Temple and Schur bounds for Cr₃V₂ as a 5-site fragment of the honeycomb lattice

Sites 1, 4, 5 are Cr³⁺ (s = 3/2); sites 2, 3 are V⁴⁺ (s = 1/2). H = Σ J Sᵢ·Sⱼ over 4 bonds (model values, cm⁻¹):
J = 40 on 3–5
J = 30 on 1–3, 2–4, 3–4
Bound E(S), the lowest energy of total spin S, and find the ground state's spin.

Bounds are rounded outwards (lower ones down, upper ones up), and the squared elements w and the terms of Schur's sum are rounded up. Errors and differences come from the printed numbers.

With S(…) summing spins, H is H₀ = 30 S₂·S₄ + 30 S(1,2,4,5)·S₃ plus V = −30 S₂·S₃ + 10 S₃·S₅. If S(2,4), S(1,2,4) and S(1,2,4,5) have spins a, b and c, H₀ has Kambe's levels ε = 15 a(a+1) − 15 c(c+1) + 15 S(S+1) − 78.75. Piece by piece,
  −30 S₂·S₃ ≥ −30×(1/2)×(1/2) = −7.5
  10 S₃·S₅ ≥ −10×(1/2)×(3/2 + 1) = −12.5
So V ≥ −7.5 − 12.5 = −20.

By Weyl, a sector's nth level is at least its nth ε − 20; ρ is this bound for n = 2. Its first Kambe state has ⟨H⟩ = η ≥ E, where each bond of V adds J × projection factors × the dot product of the groups it joins. V's squared elements w to other states follow from 6j symbols, and only nonzero ones are listed. Temple gives E ≥ η − Σw/(ρ − η) if η < ρ. The Schur complement gives E ≥ L if L < ρ and Σ w/(ε − 20 − L) ≤ η − L.

S = 7/2, 8 multiplets: (a, b, c) = (1, 5/2, 4) at ε = −112.5, (2, 5/2, 4) at −52.5, (2, 7/2, 4) at −52.5, (1, 3/2, 3) at 7.5, …
  η = −112.5 − 30×(−1/16)×(−5/2) + 10×(3/8)×(−5/2) = −126.5625, and ρ = −72.5.
  To (2, 5/2, 4) at −52.5: w = 30²×225/7168 < 28.251
  To (2, 7/2, 4) at −52.5: w = 30²×45/3584 < 11.301
  To (1, 3/2, 3) at 7.5: w = 30²×27/1280 < 18.985
  To (1, 5/2, 3) at 7.5: w = (−30 + 10×10)²×27/5120 < 25.84
  To (2, 3/2, 3) at 67.5: w = 30²×9/1280 < 6.3282
  To (2, 5/2, 3) at 67.5: w = 30²×243/35840 < 6.1022
  To (2, 7/2, 3) at 67.5: w = 30²×3/3584 < 0.75335
  Temple: E ≥ −126.5625 − 97.56075/54.0625 ≥ −128.368.
  Schur: L = −127.743 works, as 28.251/55.243 + 11.301/55.243 + 18.985/115.243 + 25.84/115.243 + 6.3282/175.243 + 6.1022/175.243 + 0.75335/175.243 ≤ 0.5114 + 0.20457 + 0.16474 + 0.22423 + 0.03612 + 0.03483 + 0.0043 = 1.18019 ≤ 1.1805.

S = 5/2, 12 multiplets: (a, b, c) = (1, 3/2, 3) at ε = −97.5, (1, 5/2, 3) at −97.5, (2, 3/2, 3) at −37.5, (2, 5/2, 3) at −37.5, …
  η = −97.5 − 30×(−1/30)×(−2) + 10×(1/2)×(−2) = −109.5. The lowest ε is degenerate, so Weyl's E ≥ −117.5 stands.

Diagonalization certifies −127.4323 ≤ E(7/2) ≤ −127.4322. Errors from that upper end, relative to η − E ≈ −126.5625 + 127.4322 = 0.8697, with Schur and Ritz keeping the lowest Kambe states exactly:
  Weyl: ≥ −132.5 (583%)
  Temple: ≥ −128.368 (108%)
  1 state: ≥ −127.743 (36%), ≤ −126.5625 (100%)
  3 states: ≥ −127.515 (9.5%), ≤ −127.104 (38%)
  5 states: ≥ −127.4365 (0.49%), ≤ −127.401 (3.6%)
Second-order perturbation theory, −126.5625 − 28.251/60 − 11.301/60 − 18.985/120 − 25.84/120 − 6.3282/180 − 6.1022/180 − 0.75335/180 ≈ −127.668, is too low by 27% of η − E.

For other spins Weyl gives E(3/2) ≥ −102.5 from (1, 1/2, 2), E(1/2) ≥ −87.5 from (1, 1/2, 1), E(9/2) ≥ −87.5 from (2, 7/2, 5), and no less for the rest. So S = 7/2 is lowest, by between −117.5 + 127.4322 = 9.9322 and −109.5 + 127.4323 = 17.9323 cm⁻¹.